Delsarte–Yudin and Cohn–Woo three-point bounds for 21 axes on ℝP⁴ with the logarithmic repulsion −ln r

N = 21 undirected axes in ℝ⁵ act as classical particles. Two at an angle θ have the distance r = sin θ. The energy E sums −ln r over all 210 pairs, and E₀ is its minimum.

Bounds are rounded outwards (lower ones down, upper ones up). The percentages that pairs and triples leave or close come from the printed bounds.

With t = cos²θ, a pair has f(t) = −½ ln(1 − t). The zonal polynomials of ℝP⁴ are P₁ = (5t − 1)/4, P₂ = (21t² − 14t + 1)/8, P₃ = (429t³ − 495t² + 135t − 5)/64, P₄ = (2431t⁴ − 4004t³ + 2002t² − 308t + 7)/128, … By the addition theorem, each structure factor S_k = 1 + (2/21) Σ_pairs P_k(t) is a sum of squares. For h = Σ c_k P_k,
E = 220.5 c₀ − 10.5 h(1) + Σ_pairs (f − h) + 10.5 Σ_(k≥1) c_k S_k,
so E₀ ≥ 220.5 c₀ − 10.5 h(1) if h ≤ f and c₁, c₂, … ≥ 0.

Where should h touch f? The uniform moments are ⟨t^j⟩ = 1/5, 3/35, 1/21, … If S₁ to S_m vanished, a particle's 20 partners would have Σ t^j = 21⟨t^j⟩ − 1 = 16/5, 4/5, 0, … up to j = m. Rule m, the Gauss or Radau quadrature for these sums, puts w partners at each root t of a polynomial. As f's derivatives are nonnegative, its Hermite interpolant there is an h ≤ f. Each has c_k ≥ 0, and proves E₀ ≥ 10.5 Σ w f. The last column is the rule's own 1 + Σ w P_(m+1)(t), which no real configuration can make negative. All entries are calculated from the unrounded t and w.
m | polynomial | t (w) | f(t) | lower bound | S_(m+1)
1 | 25t − 4 | 4/25 (20) | 0.08718 | 18.30 | −0.76
2 | t(4t − 1) | 0 (7.2), 1/4 (12.8) | 0, 0.1438 | 19.3322 | 1.3
At m = 3, 9t² + 4t − 1 has a root outside (0, 1). Rule 2 has S₄ = 1.6, S₅ = 0.078, S₆ = 1.6, S₇ = 0.91, S₈ = 0.82, and nothing negative up to k = 14, so by duality those degrees add nothing.

For an explicit h of degree 2, round the nodes to 0, 0.25, 0.25 (doubled where h is tangent). Calculated unrounded and shown to 6 decimals, f's divided differences are
order 0: 0, 0.143841, 0.143841
order 1: 0.575364, 0.666667
order 2: 0.36521
h = 0.575364t + 0.36521t(t − 0.25)
= 0.484062t + 0.36521t²
= 0.128116 + 0.582028 P₁ + 0.139128 P₂.
Here f − h = t(t − 0.25)² f⁽³⁾(ξ)/6 ≥ 0, h(1) = 0.849272 and E₀ ≥ 19.332.

Could real particles follow rule 2? Call its shells A, B. The polynomials ℓ_a = Σ ℓ_ak P_k that are 1 on shell a and 0 on the others are 0.2 − 3.2 P₁, 0.8 + 3.2 P₁. Sums of their products would be uniform averages, so a pair in shell c, at t, would carry 21 Σ ℓ_ak ℓ_bk P_k(t)/n_k − ℓ_a(1)δ_bc − ℓ_b(1)δ_ac triangles with the other sides a and b, where n_k = 1, 14 counts harmonics. The table uses the unrounded t and ℓ.
ab on c | Gram determinant (best signs) | count
AA on A | 1 | 3
AB on A | 0.75 | 3.2
BB on A | 0.5 | 9.6
AA on B | 0.75 | 1.8
AB on B | 0.5 | 5.4
BB on B | 0.5 | 6.4
The counts aren't all integers.

For three distinct particles x, y, z let u = x·y, v = x·z, p = y·z − uv and q = (1 − u²)(1 − v²). The zonal polynomials of the azimuths about x become Q₀ = 1, Q₁ = p, Q₂ = (4p² − q)/3, Q₃ = 2p³ − pq, Q₄ = (16p⁴ − 12p²q + q²)/5, Q₅ = (16p⁵ − 16p³q + 3pq²)/3, … Averaged over triples, for i, j of the parity of k, M_k[i, j] = 19⟨u^i v^j Q_k⟩ + ⟨u^(i+j) (1 − u²)^k⟩ is positive semidefinite, by the same addition theorem, and the Gram determinant requires q ≥ p². A semidefinite program adds this up to total degree D, and interval arithmetic verifies its bound.
D | moments | nearest shells t (w) with w > 0.06, uncertified | lower bound | seconds
8 | 14 | 0 (7.2), 0.25 (12.8) | no gain | 0.1
12 | 33 | 0 (7.2), 0.25 (12.8) | no gain | 0.2
16 | 63 | 0 (7.2), 0.25 (12.8) | no gain | 0.5
20 | 107 | 0 (7.2), 0.25 (12.8) | no gain | 3.6

The best of 1000 numerical descents has, numerically, 7 kinds of site, with t from 0 to 0.335. Its verified energy gives 19.3322 ≤ E₀ ≤ 19.4006. Random positions average 29.44, so the correlation energy (the amount that the upper bound saves) is 10.04. Pairs alone leave 0.68% of the correlation energy. Triples close 0% of that at D = 8, 0% at D = 12, 0% at D = 16 and 0% at D = 20, leaving 0.68%.